Order of two Bloch levels at M in a tetragonal lattice with space group P4/nnc

A particle in the infinite continuum has H = −∇² + V, with

V = 0.3 C₁ − 0.4 C₂ + 0.2 C₃
C₁ = sin x sin z + sin y sin z
C₂ = sin x sin y cos 2z
C₃ = sin 2x cos y sin 2z − cos x sin 2y sin 2z

The coordinates are the phases bᵢ·r of the cell's reciprocal basis, so ∇² = ∂x² + ∂y² + 0.25∂z², with energies in units of ħ²b₁²/2m. Reciprocal vectors G = (h, j, l) have integer entries, and |G|² = h² + j² + 0.25l².

At Bloch vector k = (1/2, 1/2, 0), sector A is even under (x, y, z) → (−y + π, −x + π, −z + π), and odd under (−y, −x, z + π) and (−x, −y, −z). Sector B is even under (−y, −x, z + π), and odd under (x, −y + π, −z + π). Bound their lowest levels, E_A and E_B, and Δ = E_B − E_A.

Bounds are rounded outwards (lower ones down, upper ones up), and each term in a sum's upper bound is rounded up. Percentages, and bounds on Δ for this V, come from the printed numbers.

Term by term V ≥ −(0.3×2 + 0.4×1 + 0.2×2) = −1.4, and subdividing the cell proves V ≥ v = −0.513.

Sector A has symmetrized waves of kinetic energy 0.5, 0.75, 1.5, …, of which nine are needed.

function | kinetic energy t | mean square
f₁ = sin(x/2 + y/2) | 0.5 | 1/2
f₂ = cos(x/2 − y/2) sin z | 0.75 | 1/4
f₃ = sin(x/2 + y/2) cos 2z | 1.5 | 1/4
f₄ = cos(3x/2 + y/2) sin z + cos(x/2 + 3y/2) sin z | 2.75 | 1/2
f₅ = cos(3x/2 + y/2) sin 2z − cos(x/2 + 3y/2) sin 2z | 3.5 | 1/2
f₆ = sin(3x/2 − y/2) cos 2z − sin(x/2 − 3y/2) cos 2z | 3.5 | 1/2
f₇ = sin(3x/2 + 3y/2) cos 2z | 5.5 | 1/4
f₈ = cos(5x/2 − y/2) sin 2z − cos(x/2 − 5y/2) sin 2z | 7.5 | 1/2
f₉ = cos(5x/2 + 3y/2) sin 2z − cos(3x/2 + 5y/2) sin 2z | 9.5 | 1/2

C₁f₁ = f₂ − (1/2) f₄
C₂f₁ = (1/4) f₃ + (1/4) f₆ − (1/4) f₇
C₃f₁ = (1/4) f₅ − (1/4) f₈ − (1/4) f₉
Vf₁ = 0.3 f₂ − 0.1 f₃ − 0.15 f₄ + 0.05 f₅ − 0.1 f₆ + 0.1 f₇ − 0.05 f₈ − 0.05 f₉

So f₁ has energy θ = 0.5, and squared couplings (after normalization) w₂ = 0.3²/2 = 0.045, w₃ = 0.1²/2 = 0.005, w₄ = 0.15² = 0.0225, w₅ = 0.05² = 0.0025, w₆ = 0.1² = 0.01, w₇ = 0.1²/2 = 0.005, w₈ = 0.05² = 0.0025 and w₉ = 0.05² = 0.0025. W = V − v is nonnegative with mean 0.513 in f₁, so Cauchy–Schwarz gives W ≥ |Wf₁⟩⟨Wf₁|/⟨f₁, Wf₁⟩ (Aronszajn). This rank-one term lifts the lowest level of −∇² + v from −0.013 to at least E, for any E between that and the next level, 0.237, at which Σ w/(t + v − E) ≤ 0.513²/(E + 0.013) − 0.513. At E = 0.18 the left side is 0.045/0.057 + 0.005/0.807 + 0.0225/2.057 + 0.0125/2.807 + 0.005/4.807 + 0.0025/6.807 + 0.0025/8.807 ≤ 0.790 + 0.007 + 0.011 + 0.005 + 0.002 + 0.001 + 0.001 = 0.817 and the right is at least 0.85, so E_A ≥ 0.18. V averages 0.05 in f₂, so f₁ + u f₂ has energy (0.5 + 0.3 u + 0.4 u²)/(1 + 0.5 u²), and u = −0.73 gives E_A ≤ 0.40.

Sector B starts at t = 0.5, 1.5, 1.5, …, of which nine are needed.

function | t | mean square
g₁ = cos(x/2 + y/2) + sin(x/2 − y/2) | 0.5 | 1
g₂ = cos(x/2 + y/2) cos 2z + sin(x/2 − y/2) cos 2z | 1.5 | 1/2
g₃ = [sin(3x/2 + y/2) − cos(3x/2 − y/2) + sin(x/2 + 3y/2) + cos(x/2 − 3y/2)] sin z | 2.75 | 1
g₄ = [sin(3x/2 + y/2) + cos(3x/2 − y/2) − sin(x/2 + 3y/2) + cos(x/2 − 3y/2)] sin 2z | 3.5 | 1
g₅ = [sin(3x/2 + y/2) − cos(3x/2 − y/2) − sin(x/2 + 3y/2) − cos(x/2 − 3y/2)] cos 2z | 3.5 | 1
g₆ = cos(3x/2 + 3y/2) cos 2z − sin(3x/2 − 3y/2) cos 2z | 5.5 | 1/2
g₇ = cos(3x/2 + 3y/2) sin 2z + sin(3x/2 − 3y/2) sin 2z | 5.5 | 1/2
g₈ = [cos(5x/2 + y/2) − sin(5x/2 − y/2) + cos(x/2 + 5y/2) − sin(x/2 − 5y/2)] sin 2z | 7.5 | 1
g₉ = [sin(5x/2 + 3y/2) − cos(5x/2 − 3y/2) − sin(3x/2 + 5y/2) − cos(3x/2 − 5y/2)] sin 2z | 9.5 | 1

C₁g₁ = (1/2) g₃
C₂g₁ = −(1/4) g₂ − (1/4) g₅ − (1/4) g₆
C₃g₁ = (1/4) g₄ + (1/2) g₇ − (1/4) g₈ + (1/4) g₉
Vg₁ = 0.1 g₂ + 0.15 g₃ + 0.05 g₄ + 0.1 g₅ + 0.1 g₆ + 0.1 g₇ − 0.05 g₈ + 0.05 g₉

Here θ = 0.5, and w₂ = 0.1²/2 = 0.005, w₃ = 0.15² = 0.0225, w₄ = 0.05² = 0.0025, w₅ = 0.1² = 0.01, w₆ = 0.1²/2 = 0.005, w₇ = 0.1²/2 = 0.005, w₈ = 0.05² = 0.0025 and w₉ = 0.05² = 0.0025. Now W has mean 0.513, and E = 0.471 lies between −0.013 and 0.987. The sum is 0.005/0.516 + 0.0225/1.766 + 0.0125/2.516 + 0.01/4.516 + 0.0025/6.516 + 0.0025/8.516 ≤ 0.0097 + 0.0128 + 0.0050 + 0.0023 + 0.0004 + 0.0003 = 0.0305, against 0.513²/0.484 − 0.513 ≥ 0.0307, so E_B ≥ 0.471. V averages 0.05 in g₃, so g₁ + u g₃ has energy (0.5 + 0.3 u + 2.8 u²)/(1 + u²), and u = −0.065 gives E_B ≤ 0.491.

So far 0.071 ≤ Δ ≤ 0.311, which already puts A lower. Now let P project on a sector's n functions of least kinetic energy, listed above or not. Ritz's upper bound ignores the rest. Schur's lower bound keeps the couplings to them, but lowers V to −0.513 among them. Aronszajn's lowers W = V + 0.513 ≥ 0 to WP(PWP)⁻¹PW, and also bounds the second level, which Temple's inequality needs.

sector | n | Ritz (upper) | Schur | Aronszajn | Temple | (upper − best lower)/splitting | time
A | 1 | 0.50 | 0.11 | 0.18 | −0.40 | 327% | 5 ms
A | 3 | 0.391 | 0.377 | 0.378 | 0.322 | 13% | 4 ms
A | 7 | 0.3831 | 0.3798 | 0.3799 | 0.3533 | 3.3% | 5 ms
A | 18 | 0.38088 | 0.38012 | 0.38013 | 0.36922 | 0.77% | 7 ms
A | 40 | 0.3801754 | 0.3801739 | 0.3801739 | 0.3801332 | 0.0015% | 12 ms
B | 1 | 0.500 | 0.469 | 0.471 | 0.387 | 30% | 5 ms
B | 3 | 0.496 | 0.473 | 0.474 | 0.441 | 22% | 4 ms
B | 8 | 0.4806 | 0.4778 | 0.4778 | 0.4662 | 2.9% | 5 ms
B | 18 | 0.47874 | 0.47803 | 0.47803 | 0.47354 | 0.73% | 7 ms
B | 41 | 0.4780848 | 0.4780803 | 0.4780803 | 0.4780281 | 0.0046% | 13 ms
B | 91 | 0.47808057 | 0.47808049 | 0.47808049 | 0.47807897 | 8.2×10⁻⁵% | 32 ms

Hence 0.09790509 ≤ Δ ≤ 0.09790667, and A is lower. Among all the levels at this k (uncertified), E_A is shared by bands 1 and 2 and E_B is shared by bands 3 and 4.

First-order perturbation theory gives Δ = 0, missing the splitting. Second order gives 0.5 − 0.045/0.25 − 0.005/1 − 0.0225/2.25 − 0.0125/3 − 0.005/5 − 0.0025/7 − 0.0025/9 ≈ 0.29920 for A, which is provably too low, by about 83% of |Δ|. For B it gives 0.5 − 0.005/1 − 0.0225/2.25 − 0.0125/3 − 0.01/5 − 0.0025/7 − 0.0025/9 ≈ 0.47820, which is provably too high, by about 0.12% of |Δ|.

By Hellmann–Feynman, ⟨C⟩ is a level's slope in that term's amplitude. Every term has mean 0 in f₁ and g₁. The means in the converged states are uncertified, and the last column is proved.

term | mean in state A | in state B | Δ without the term
C₁ | −0.62 | −0.07 | [−0.00101, −0.00100]
C₂ | −0.02 | 0.05 | [0.127, 0.128]
C₃ | −0.01 | −0.02 | [0.0990, 0.0991]

Removing C₁ reverses the order.